Finite-size gap criteria for a qutrit chain with a matrix-product ground state

On an infinite chain with the states |0⟩, |1⟩, |2⟩, Ω has amplitudes ⋯A(s₁)A(s₂)⋯, where
A(0) = [[1,0], [1,−1]]
A(1) = [[1,1], [1,1]]
A(2) = [[1,0], [0,0]]
In H = Σhᵢ, each h projects 2 adjacent sites on the kernel of their density matrix in Ω. Bound the bulk gap Δ.

All bounds are rounded outwards (lower ones down, upper ones up). The percentage width comes from the printed bounds, as does the percentage after “at least”, which is rounded down.

The entries of A(s₁)A(s₂) give the 2-site states that occur in Ω:
(1,1): |00⟩ + |01⟩ + |02⟩ + 2|10⟩ + 2|11⟩ + |12⟩ + |20⟩ + |21⟩ + |22⟩
(1,2): |01⟩ − |10⟩ + 2|11⟩ + |21⟩
(2,1): |02⟩ + 2|10⟩ + 2|11⟩ + |12⟩
(2,2): |00⟩ − |10⟩ + 2|11⟩
They span 4 of 9 dimensions. Products of length 2 span all 2×2 matrices and 3 sites have exactly 4 zero-energy states. So on any longer stretch those differ only by their end indices, and Ω is the infinite chain's only one. The range of h is the orthogonal complement, spanned by these orthogonal vectors (squared norms in brackets):
φ₁ = |01⟩ − |21⟩ (2)
φ₂ = |02⟩ − |12⟩ (2)
φ₃ = |20⟩ − |22⟩ (2)
φ₄ = 2|00⟩ + |01⟩ + |02⟩ − |11⟩ + |12⟩ − 2|20⟩ + |21⟩ − 2|22⟩ (17)
φ₅ = 14|00⟩ + 7|01⟩ − 44|02⟩ + 34|10⟩ + 10|11⟩ − 44|12⟩ − 14|20⟩ + 7|21⟩ − 14|22⟩ (5814)

H² is H plus anticommutators, and only those of overlapping terms can be negative. Projectors obey {h₁,h₂} ≥ −c(h₁ + h₂), where c² is the largest eigenvalue x < 1 of h₁h₂. Its distinct blocks with such an x above 0:
On the 27 states connected to |000⟩ h₁ and h₂ have ranks 15 and 15; x = 0.8816
So c ≤ 0.939: H² ≥ (1 − 2c)H has coefficient −0.878 and fails.

Finite-size criteria. Let εₘ be the least nonzero level of m consecutive terms. Here ε₅ ≥ 0.0681, so for weights wⱼ the translates of (Σwⱼhⱼ)² sum to at least ε₅(Σwⱼ)²H/5, by Cauchy–Schwarz. That sum counts the products of terms n apart with weight qₙ = Σwⱼwⱼ₊ₙ. Compared with q₁H², it lacks only products of commuting terms, which are ≥ 0, and h² = h bounds its excess.
Knabe's flat weights: w = (1, 1, 1, 1, 1), q = (5, 4, 3, 2, 1), so 4H² + H ≥ (5²/5)·0.0681H, which is empty unless ε₅ > 1/5.
Gosset and Mozgunov's j(m + 1 − j): w = (5, 8, 9, 8, 5), q = (259, 224, 154, 80, 25), so 224H² + 35H ≥ (35²/5)·0.0681H, which is empty unless ε₅ > 1/7.

The transfer map E(X) = ΣA(s)XA(s)ᵀ is [[3,1,1,1], [2,0,1,1], [2,1,0,1], [2,0,0,2]] on X₁₁,X₁₂,X₂₁,X₂₂. From (x + 1)x(x − 1)(x − 5) = 0 its top eigenvalue is λ = 5, with left eigenvector L = [[4,1], [1,2]] and right R = [[3,2], [2,2]]. The next in modulus is 1, so the correlation length is 0.621.

Upper bound. Superpose, with phases zˣ = e^(ikx), the states in which site x has B in place of A, where B(0) = 4e₁₂ + 4e₂₂, B(1) = −e₁₁ + 2e₁₂ − 3e₂₁, B(2) = 3e₁₂ in matrix units eᵢⱼ. A term of H feels only the copies with B under it, and each φ contributes:
φ | N = ⟨φ|BA + zAB⟩ | tr(N†LNR)/‖φ‖²
φ₁ | e₁₁ + e₁₂ + (4+2z)e₂₁ + (4+2z)e₂₂ | 234 + 162 cos k
φ₂ | e₁₁ + 3e₂₁ | 42
φ₃ | 3e₁₁ + (−3+z)e₁₂ | 22
φ₄ | (7+2z)e₁₁ + (4+2z)e₁₂ + (12+6z)e₂₁ + (−1+6z)e₂₂ | 3596/17 + (2996/17) cos k
φ₅ | (151−54z)e₁₁ + (−23+14z)e₁₂ + (84−26z)e₂₁ + (−58+42z)e₂₂ | 50810/969 − (4354/153) cos k
The sum 32032/57 + (2788/9) cos k, over λ²tr(LR) = 500, is the energy per site: 0.5044 at k = π. Less their component 17/50 along Ω, copies 0,1,2,3 sites apart overlap by 3.76, −29/2500, −81/500, 11/500, and the Fourier sum of all overlaps is the squared norm per site, 6383/1875. So Δ ≤ 0.149. The single mode Σₓe^(ikx)(Oₓ − ⟨O⟩)Ω with O = |1⟩⟨2| and k = π gives 0.250. Optimizing B on 1, 2, 3, 4, 5 sites (8, 24, 72, 216, 648 parameters, 1 s) gives Δ ≤ 0.1451, 0.13878, 0.13836, 0.13833, 0.13832 at k = π.

The lower bounds from each length follow, but no length makes a finite-size criterion positive. A semidefinite program also finds a γ for which H² − γH splits into positive m-term pieces and positive distant products, so Δ ≥ γ.
m | largest matrix | εₘ ≥ | unknowns in the program | γ | seconds
2 | 27 | 0.0610 | 15 | fails (≈ −0.35) | <0.01
3 | 81 | 0.0648 | 276 | 0.1326 | 0.08
4 | 243 | 0.0675 | 3003 | 0.13803 | 6
5 | 729 | 0.0681 | – | not run | 0.4

So 0.13803 ≤ Δ ≤ 0.13832, a width of 0.21% of the upper bound. The level ε₅ ≤ 0.0682, with ≈0, <1, 6, 52, 42% of its energy on successive terms, lies at least 50% below Δ: the ends put it inside the bulk gap.

Multiplying A(1) by t and rebuilding h gives these brackets, from γ on 3 terms and B on 4 sites:
t | correlation length | Δ
1/3 | 1.24 | 0 to 0.0745
1/2 | 1.05 | 0.0618 to 0.128
1 | 0.621 | 0.132 to 0.139
2 | 0.356 | 0.107 to 0.108
3 | 0.278 | 0.104 to 0.105
So t = 1 has a larger gap than t = 3, despite its longer correlation length.